Moment bounds for a linear trimer of e_g ions with six electrons

The cluster has six orbitals and six electrons, with model parameters in eV:
- ions A, B and C: orbitals z² and x²−y² at ε = 0, with z² raised by 0.3; U = 2.5, J = 0.5
Each atom has Σ εᵢnᵢ + U Σ nᵢ↑nᵢ↓, plus Kanamori's (U − 5J/2)nᵢnⱼ − 2J Sᵢ·Sⱼ + J(c†ᵢ↑c†ᵢ↓cⱼ↓cⱼ↑ + h.c.) for each pair of its orbitals. The hopping −t Σσ (c†ᵢσ cⱼσ + h.c.) has t = 1.4 for A(z²)–B(z²) and B(z²)–C(z²).

E(S) is this finite model's lowest energy with total spin S, measured from 3.9 eV, the rounded minimum without hopping. Do high-degree operators on single atoms or bilinears between atoms give the better lower bound?

Bounds are rounded outwards (lower ones down, upper ones up, after a tiny safety margin that can shift even round values). Gaps and percentages come from the printed numbers, and those marked ≤ are rounded up.

Writing n(s) for n electrons with spin s, the interacting atoms have these lowest energies at and near their fillings:
- A, B and C: 1(1/2) at 0; 2(0) at 2.217; 2(1) at 1.3; 3(1/2) at 5.3

Without hopping, a lowest state has 2(1) on A, 2(1) on B and 2(1) on C, at 1.3 + 1.3 + 1.3. With it, numerical eigenvectors give E(0) ≤ −2.1621, E(1) ≤ −2.3414, E(2) ≤ −2.2219 and E(3) ≤ 0.0001. For certified lower bounds we minimize ⟨H⟩ over symmetric moments that make ⟨X†Y⟩ positive semidefinite for X and Y in one list for the whole cluster, in a state annihilated by Σnᵢ − 6, by the total Sᶻ − S and S⁺, and by operators that lead to an impossible sector. The list always has 1, c, c† and the bilinears within each atom.

One route adds the bilinears between atoms, which gives the D, Q and G conditions. The other makes each interacting atom's density matrix positive, and adds the spin-½ parts of its cubic operators c†cc and quintic ones c†c†ccc, with adjoints, in which just one orbital, a hopping one, appears an odd number of times. For example, with A's orbitals numbered in order, the commutator of c₁↑ with that atom's energy is 0.3c₁↑ + 2.5n₁↓c₁↑ + n₂↑c₁↑ + 1.5n₂↓c₁↑ − 0.5S⁻₂c₁↓ + 0.5c†₁↓c₂↓c₂↑. Spin dressing adds Sᶻc↑ + S⁻c↓, with an ion's spin and another atom's hopping electron.

constraints | moments for each S | seconds | E(0) ≥ | E(1) ≥ | E(2) ≥ | gap/|E(1)|
atomic density matrices | 43, 78, 78 | 0.2 | −3.960 | −3.960 | −3.522 | 69%
those + cubic | 81, 154, 154 | 0.3 | −2.510 | −2.491 | −2.2438 | 6.4%
those + cubic + quintic | 167, 326, 326 | 0.5 | −2.503 | −2.476 | −2.2431 | 5.7%
DQG | 61, 126, 126 | 0.4 | −2.289 | −2.3753 | −2.2220 | 1.4%
DQG + atomic density matrices | 67, 136, 136 | 0.5 | −2.289 | −2.3750 | −2.2220 | 1.4%
both routes | 179, 360, 360 | 0.8 | −2.2560 | −2.3622 | −2.2220 | 0.89%
both + spin dressing | 230, 474, 474 | 1.2 | −2.2026 | −2.3512 | −2.2220 | 0.42%

For the triplet, which hopping takes down to −2.34 eV, the atomic route leaves 4.0 times the gap that DQG does. The trial states put the quintet 119.5 meV above the triplet, and the table proves at least 119.4 meV. These are some uncertified optimal moments for S = 1, each rounded on its own, where a hop is Σσ (c†c + h.c.).

mean of | first row | with cubic | DQG | last row | trial state, symmetrized
electrons in A(z²) | 1.000 | 1.000 | 1.000 | 1.000 | 1.000
electrons in A(x²−y²) | 1.000 | 1.000 | 1.000 | 1.000 | 1.000
electrons in B(z²) | 1.000 | 1.000 | 1.000 | 1.000 | 1.000
electrons in B(x²−y²) | 1.000 | 1.000 | 1.000 | 1.000 | 1.000
spin squared on A | 2.000 | 1.728 | 1.715 | 1.706 | 1.704
spin squared on B | 2.000 | 1.447 | 1.514 | 1.504 | 1.501
hop A(z²)–B(z²) | 1.414 | 1.294 | 1.252 | 1.258 | 1.260
spin product of A and B | −1.000 | −0.549 | −1.105 | −1.100 | −1.109

Scaling every hopping changes the comparison as follows.

S | factor | E(S) ≤ | with cubic | gap | DQG | gap
0 | 0.25 | −0.1631 | −0.2387 | 46% | −0.2070 | 27%
0 | 0.5 | −0.6367 | −0.842 | 32% | −0.744 | 17%
0 | 2 | −5.8624 | −6.292 | 7.3% | −5.9504 | 1.5%
0 | 4 | −13.6527 | −14.122 | 3.4% | −13.7016 | 0.36%
1 | 0.25 | −0.1999 | −0.2245 | 12% | −0.2163 | 8.2%
1 | 0.5 | −0.7419 | −0.8185 | 10% | −0.7787 | 5.0%
1 | 2 | −6.0788 | −6.281 | 3.3% | −6.0980 | 0.32%
1 | 4 | −13.8862 | −14.117 | 1.7% | −13.8961 | 0.071%
2 | 0.25 | −0.13449 | −0.1419 | 5.5% | −0.13450 | ≤0.01%
2 | 0.5 | −0.60721 | −0.6331 | 4.3% | −0.60722 | ≤0.01%
2 | 2 | −6.00955 | −6.0220 | 0.21% | −6.00956 | ≤0.01%
2 | 4 | −13.85018 | −13.8567 | 0.047% | −13.85019 | ≤0.01%